H₄³⁺ as an irregular planar cluster, lowest π state: a lower bound from the local energy of a combination of Slater functions

An electron moves around these fixed nuclei, with positions (x, y, z) in bohr:
  1: charge 1 at (−1.7, −0.5, 0)
  2: charge 1 at (0.7, −1.2, 0)
  3: charge 1 at (−0.7, 1.2, 0)
  4: charge 1 at (1.6, 0.5, 0)
E is the lowest level that is odd in z. In atomic units, without the constant repulsion between the nuclei, H = −∇²/2 + V, where V is the sum over the nuclei of −(charge)/(distance from the nucleus). The lowest such state is χ = z times a positive function, as it has no nodes beyond those that its symmetry forces. Since ∇²χ = 0, ∇²(χf) = χΔf, where Δf = ∇²f + 2∇χ·∇f/χ.
A variational calculation with many Gaussians gives E ≈ −1.1303 (computed). The task is to prove a lower bound without a basis set.

Terms that are alike share a coefficient, and are written as sums:
  Σ is over all the nuclei
  Σ_C is over nucleus 3
  Σ_D is over nucleus 4
  Σ_K is over the pair (2, 4), 1.9 apart
  Σ_L is over the pair (1, 3), 2.0 apart
  Σ_M is over the pair (3, 4), 2.4 apart
  Σ_N is over the pair (1, 2), 2.5 apart
  Σ_O is over the pair (2, 3), 2.8 apart
Inside a sum, a is the electron's distance from the first nucleus and b from the second. So |∇a| = 1 and Δa = 4/a, and c = ∇a·∇b is the cosine of the angle between the directions to the two nuclei. Also r² = x² + y² + z².

For a positive function P, which may have cusps but no kink across a surface, the local energy of φ = χP is
  W = Hφ/φ = V − ΔP/(2P).
For any state ψ of this symmetry, integration by parts gives ⟨ψ|H − W|ψ⟩ = ∫|∇ψ − ψ∇φ/φ|²/2 ≥ 0, so E ≥ inf W (Barta's inequality). If P is a linear combination of fixed functions, W ≥ a given bound is one linear constraint on the coefficients for each point, so the best bound comes from linear programs, and needs no integrals. Only a few constraints are active. Adding a multiple of f to P changes W at the rate ((V − W)f − Δf/2)/P. The sum of these rates, weighted by the active constraints' Lagrange multipliers, is the rate at which the best bound starts to change, so it gives the coefficient's sign. The exception is an f that outgrows P far away, as a negative coefficient would then make P negative. Limits are for ε → 0⁺. Where W diverges, the constraint is that its leading coefficient is not negative, and the rates are those of that coefficient. The rates use the printed coefficients. Multipliers and optimized values are only computed. The multipliers add up to 1, apart from those where W diverges, and negligible ones are left out. “Proved” means that P > 0 and W ≥ the bound were verified for all configurations by interval arithmetic on boxes, with 1/r as a coordinate far away, and with each pole bounded through its coefficient. Proved bounds are rounded down, and the gaps and their percentages come from the bounds and E as printed.

Far away, W tends to −k²/2 if P falls off as exp(−kr), so the bound can only approach E if k ≤ √(−2E) ≈ 1.50. Start with equal orbitals on all the nuclei, P = Σ(exp(−1.4a)). At a nucleus, W has a pole with coefficient 2.8/P minus the charge. For one nucleus of each kind:
  nucleus 1: P ≈ 1.101, coefficient 1.543
  nucleus 2: P ≈ 1.118, coefficient 1.504
  nucleus 3: P ≈ 1.118, coefficient 1.504
  nucleus 4: P ≈ 1.110, coefficient 1.523
No pole is negative, and E ≥ −1.72 is proved, which leaves a gap of 0.59 to the computed E. W is lowest at (0, 0, 0), 1.4 from nuclei 2 and 3, which is constraint (1).

Each new term comes from a scan of simple ones, with exponents and constants sized from the variational calculation. Every candidate in turn is added, with all the coefficients roughly optimized, and is set aside if that fails or makes them very large. One of the rest is picked by how close its bound comes to the computed E, with a penalty for a long formula. The other candidates shown are sampled afterwards, favouring those that gain, but leaving out any that beat it or nearly tie. Pairs of the candidates shown are tried too, though some may be skipped. A pair is kept only if it looks clearly better than those tried that include the term picked and have no tiny coefficient. These tries are reported only when they are adopted.

Round 1. About 190 candidates are tried for a term βf, including these:
  f = exp(−1.4√(10 + r²)), Δf = (1.96r²/(10 + r²) + 1.4r²/((10 + r²)√(10 + r²)) − 7/√(10 + r²)) exp(−1.4√(10 + r²)).
  f = Σ_O(exp(−0.7a − 0.7b)/(a + b)), Δf = Σ_O((−2.8/(a(a + b)) − 2.8/(b(a + b)) + 0.98(1 + c)/(a + b) − 4/(a(a + b)²) − 4/(b(a + b)²) + 2.8(1 + c)/(a + b)² + 4(1 + c)/(a + b)³) exp(−0.7a − 0.7b)).
  f = Σ_N((a² − b²) exp(−2a)), Δf = Σ_N((−16a + 8b²/a + 4a² − 4b² + 8bc) exp(−2a)).
  f = Σ_D(a exp(−1.4a)), Δf = Σ_D((4/a − 8.4 + 1.96a) exp(−1.4a)). It outgrows P far away, so β ≥ 0.
  f = exp(−1.4√(3 + r²)), Δf = (1.96r²/(3 + r²) + 1.4r²/((3 + r²)√(3 + r²)) − 7/√(3 + r²)) exp(−1.4√(3 + r²)).
With all the coefficients optimized again:
  f | rate at (1) | best β | bound
  exp(−1.4√(10 + r²)) | 0.0057 | 53 | −1.59
  Σ_O(exp(−0.7a − 0.7b)/(a + b)) | 0.24 | 27 | −1.37
  Σ_N((a² − b²) exp(−2a)) | 0.48 | 0.082 | −1.68
  Σ_D(a exp(−1.4a)) | −0.025 | no gain (meaning under about 1% of what is left to gain)
  exp(−1.4√(3 + r²)) | 0.22 | 5.3 | −1.30
Keep exp(−1.4√(3 + r²)), so that P = Σ(exp(−1.4a)) + β exp(−1.4√(3 + r²)).
With β = 5, E ≥ −1.297 is proved, which leaves a gap of 0.17.
At the optimum, the active constraint is:
  (1) (−0.9, 0.2, 0), 1.0 from nucleus 3: multiplier 1

Round 2. About 190 candidates are tried for a term γf, including these:
  f = Σ_K(exp(−0.7a − 1.4b)), Δf = Σ_K((−2.8/a − 5.6/b + 2.45 + 1.96c) exp(−0.7a − 1.4b)).
  f = Σ_L((b − a) exp(−1.4b)), Δf = Σ_L((−4/a + 4/b − 8.4 + 5.6a/b − 1.96a + 1.96b + 2.8c) exp(−1.4b)).
  f = Σ_M(exp(−1.4a)/(2 + b)), Δf = Σ_M((−5.6/(a(2 + b)) + 1.96/(2 + b) − 4/(b(2 + b)²) + 2.8c/(2 + b)² + 2/(2 + b)³) exp(−1.4a)).
  f = Σ_C(a² exp(−1.4a)), Δf = Σ_C((10 − 11.2a + 1.96a²) exp(−1.4a)). It outgrows P far away, so γ ≥ 0.
  f = Σ_O(exp(−2a − 2b)), Δf = Σ_O((−8/a − 8/b + 8 + 8c) exp(−2a − 2b)).
  f = Σ_O(exp(−a − b)), Δf = Σ_O((−4/a − 4/b + 2 + 2c) exp(−a − b)).
With all the coefficients optimized again:
  f | rate at (1) | best γ | bound
  Σ_K(exp(−0.7a − 1.4b)) | −0.012 | no gain
  Σ_L((b − a) exp(−1.4b)) | 0.67 | 0.099 | −1.282
  Σ_M(exp(−1.4a)/(2 + b)) | 0.018 | 0.45 | −1.292
  Σ_C(a² exp(−1.4a)) | −0.52 | no gain
  Σ_O(exp(−2a − 2b)) | 0.0049 | 16 | −1.265
  Σ_O(exp(−a − b)) | 0.045 | 2.9 | −1.238
Keep Σ_O(exp(−a − b)), so that P = Σ(exp(−1.4a)) + β exp(−1.4√(3 + r²)) + γ Σ_O(exp(−a − b)).
With γ = 3 and β = 5, E ≥ −1.24 is proved, which leaves a gap of 0.11.
At the optimum, the active constraint is:
  (1) (−1.3, 0.3, 1.1), 1.4 from nucleus 1: multiplier 1

Round 3. So far k = 1.4. Try other values in P = Σ(exp(−ka)) + β exp(−k√(3 + r²)) + γ Σ_O(exp(−a − b)), optimizing the coefficients for each:
  k = 1: −1.334
  k = 1.2: −1.271
  k = 1.3: −1.251
  k = 1.4: −1.238
  k = 1.5: −1.241
So k stays at 1.4.

So far, P = Σ(exp(−1.4a)) + 5 exp(−1.4√(3 + r²)) + 3 Σ_O(exp(−a − b))
gives E ≥ −1.24. The gap is 9.7% of the binding energy, −E.

The search went further. Those steps are left out, as each gained little or was not proved, but they did lead to a better bound. The best one proved is E ≥ −1.228, which leaves a gap of 0.098, and comes from
  P = Σ(exp(−1.4a)) + 2.6 exp(−1.4√(3 + r²)) + 6 Σ_O(exp(−a − b)) + 1.6 Σ_O(ab exp(−a − b)).